Bound states of a network with two attractive vertices and four leads

The wires are AB, AC, CD, CE, DE, DF of length 1; BF, CF of length 2. Half-infinite leads start at A, C, D and E. A continuous ψ has the energy ∫ψ′² + Σαψ(vertex)², with α = −1 at C; α = −1/2 at F; α = 0 at A, D and E; α = 1 at B. Count the levels λ = −κ² below the continuum, and bound them.

Bounds on λ and κ are rounded outwards (lower ones down, upper ones up), and for the supersolution κ coth κℓ is rounded down and κ/sinh κℓ up. Percentages and factors come from the printed bounds, and are rounded up.

For given vertex values, named after the vertices, the least energy is approached with ψ linear on the wires and nearly constant on the leads:

2A² + 5B²/2 + 5C²/2 + 3D² + 2E² + 3F²/2 − 2AB − 2AC − BF − 2CD − 2CE − CF − 2DE − 2DF
= 2(A − B/2 − C/2)² + 2(B − C/4 − F/4)² + 2(E − C/2 − D/2)² + (11/8)(C − 12D/11 − 5F/11)² + (19/22)(D − 37F/19)² − (83/38)F².

With one negative square, there is exactly one negative level.

Cutting every wire at its midpoint lowers all levels, and forcing ψ = 0 at a vertex's neighbours raises the lowest. Either way, each attractive vertex is left at the centre of a star, whose κ solves one equation.

vertex | cut star | pinned star
C | κ[1 + 3 tanh(κ/2) + tanh(κ)] = 1, κ ≤ 0.47 | unbound: Σ1/ℓ = 7/2 ≥ 1
F | κ[tanh(κ/2) + 2 tanh(κ)] = 1/2, κ ≤ 0.461 | unbound: Σ1/ℓ = 2 ≥ 1/2

So λ₁ ≥ −0.221. No pinned star binds, though the network does.

For given vertex values, the least energy plus κ²∫ψ² is a quadratic form. Its matrix Q has the diagonal α + κ×(leads) + Σκ coth κℓ and the off-diagonals −κ/sinh κℓ. At κ = 0.22, (κ coth κℓ, κ/sinh κℓ) is (1.016, 0.992) for ℓ = 1; (0.531, 0.485) for ℓ = 2. Rounded down and applied to (32, 22, 50, 43, 41, 50), Q gives

A: 2.252×32 − 0.992×(22 + 50) = 0.64
B: 2.547×22 − 0.992×32 − 0.485×50 = 0.04
C: 2.799×50 − 0.992×(32 + 43 + 41) − 0.485×50 = 0.628
D: 3.268×43 − 0.992×(50 + 41 + 50) = 0.652
E: 2.252×41 − 0.992×(50 + 43) = 0.076
F: 1.578×50 − 0.485×(22 + 50) − 0.992×43 = 1.324

Such a positive vector with no negative row (a supersolution) makes Q positive semidefinite, so λ₁ ≥ −0.0484. In general Q has one negative pivot for each level below −κ². Take the pivots from A to F.

At κ = 0.209 they are 2.24, 2.10, 2.25, 2.81, 1.07, 0.00052, and at 0.208 the negative one is F's −0.0055, so −0.04369 ≤ λ₁ ≤ −0.04326.

Against that upper bound, κ² of the deepest cut star overstates the binding energy by at most a factor of 5.2, and the supersolution, with κ set just above the numerical ground state's, overstates it by at most 12%.

With R the inverse of the zero-energy form's matrix, changing one α by −1/Rᵥᵥ makes that form singular, and a level passes through zero.

vertex | α | Rᵥᵥ | the count becomes
A | 0 | 11/166 | 2 for α < −166/11 ≈ −15.1
B | 1 | 22/83 | 2 for α < −61/22 ≈ −2.77
C | −1 | −78/83 | 0 for α ≥ 5/78 ≈ 0.0641
D | 0 | −48/83 | 0 for α ≥ 83/48 ≈ 1.73
E | 0 | −33/83 | 0 for α ≥ 83/33 ≈ 2.52
F | −1/2 | −38/83 | 0 for α ≥ 32/19 ≈ 1.68